O(2) quantum rotors on the body-centred tetragonal lattice

Each site of the infinite body-centred tetragonal lattice (square layers, each site above the centre of a square) has a unit vector n with 2 components, whose squared angular momentum L² has levels l². A site has 4 in-plane bonds and 8 interlayer bonds.
H = ½ Σ L_i² − 0.05 Σ_in-plane n_i·n_j − 0.1 Σ_interlayer n_i·n_j.
Bound the ground-state energy per site, e.

Bounds are rounded outwards (lower ones down, upper ones up). Gaps come from the printed bounds.

Write the coupling as −½n·γn, where the matrix γ has 0.05 on in-plane bonds and 0.1 on interlayer bonds. Then −1 ≤ γ ≤ 1, and dropping L² gives e ≥ −1/2. Next give each bond the share |γ_ij| of its ends' kinetic energy. Its ground state is rotation invariant, and there it is |γ_ij| times the pendulum L² − cos θ, with cos θ = n_i·n_j, which is tridiagonal on the zonal harmonics C_l, since cos θ C_l = ½(C_(l+1) + C_|l−1|). Its off-diagonal entries are negative, so putting any positive numbers in place of the C_l bounds it by the least ratio of a row's value to its C_l. Successive ratios C_l/C_(l−1) = 0.379, 0.115, 0.0564, 1, 1, … give at least −0.379. The shares add up to ½ per site, so e ≥ −0.190.

Completing a square gives L_i² ≥ div F_i − F_i² for any tangent field F_i. For a matrix B = b(γ), let F_i be the part of (Bn)_i tangent to the sphere, and s = n_i·(Bn)_i. Then L_i² ≥ B_ii − s + s² − (Bn)_i², and s² − s ≥ −1/4. What is left of H is a quadratic form in unit vectors, which its extreme eigenvalue bounds, so
e ≥ ½ tr b − 1/8 − ½ max(b² + γ),
with the trace taken per site and the maximum over −1 ≤ γ ≤ 1. Closed walks, with steps u = 0.05 and v = 0.1, give tr γ² = 4u² + 8v² = 0.09, tr γ³ = 48uv² = 0.024, tr γ⁴ = 36u⁴ + 288u²v² + 216v⁴ = 0.029025, tr γ⁵ = 1440u³v² + 2880uv⁴ = 0.0162 and tr γ⁶ = 400u⁶ + 7200u⁴v² + 26640u²v⁴ + 8000v⁶ ≈ 0.0151, while tr γ = 0.
b = 0.874 − 0.572γ has tr b = 0.874 and b² + γ = 0.763876 + 0.000144γ + 0.327184γ² ≤ 1.0913, so e ≥ −0.234.
b = 1.001 − 0.545γ − 0.38γ² has tr b = 0.9668 and b² + γ = 1.002001 − 0.09109γ − 0.463735γ² + 0.4142γ³ + 0.1444γ⁴ ≤ 1.0062, so e ≥ −0.145.
b = 1.001 − 0.508γ − 0.268γ² − 0.174γ³ has tr b ≈ 0.97270 and b² + γ = 1.002001 − 0.017016γ − 0.278472γ² − 0.07606γ³ + 0.248608γ⁴ + 0.093264γ⁵ + 0.030276γ⁶ ≤ 1.0027, so e ≥ −0.140.
The spherical model's b = √(1 − γ) has tr b ≥ 0.9845 by Gauss quadrature, so e ≥ −0.133, which is the spin-wave energy less 1/8.

From above, independent rotors with |ψ|² = exp(κ cos θ) have ⟨cos θ⟩ = m(κ) = I₁(κ)/I₀(κ) and energy (1/8)κm − ½m². At κ = 1.8, m = 0.6620 and e ≤ −0.070. If |ψ|² is the distribution of the directions of correlated Gaussian vectors, the bound is only −0.026.

The table collects the lower bounds, by the degree of b. Gaps to −0.070 are relative to the best trial state's |e|, 0.070.
method | e ≥ | gap | seconds
single bonds | −0.190 | 171% | –
degree 1 | −0.234 | 234% | 0.003
degree 2 | −0.145 | 107% | 0.004
degree 3 | −0.140 | 100% | 0.006
degree 5 | −0.135 | 93% | 0.01
degree 8 | −0.134 | 91% | 0.03
square root | −0.133 | 90% | 0.09
So −0.133 ≤ e ≤ −0.070. Second-order perturbation theory gives −(2 × 0.0025 + 4 × 0.01)/2 ≈ −0.023, above a trial state. Spin waves give −1/2 + 1/2 × 0.985 ≈ −0.01, above a trial state.

With N components, the coupling scaled as N(N − 1), and the better lower bound's gap relative to the size of the upper bound:
N | factor | e ≥ (bonds) | e ≥ (square root) | e ≤ | state | gap
3 | 3 | −0.548 | −0.295 | −0.181 | product | 63%
5 | 10 | −1.766 | −0.773 | −0.530 | product | 46%
9 | 36 | −6.22 | −2.37 | −1.74 | product | 36%
16 | 120 | −20.47 | −7.24 | −5.93 | Gaussian | 22%
32 | 496 | −83.85 | −28.25 | −25.57 | Gaussian | 10%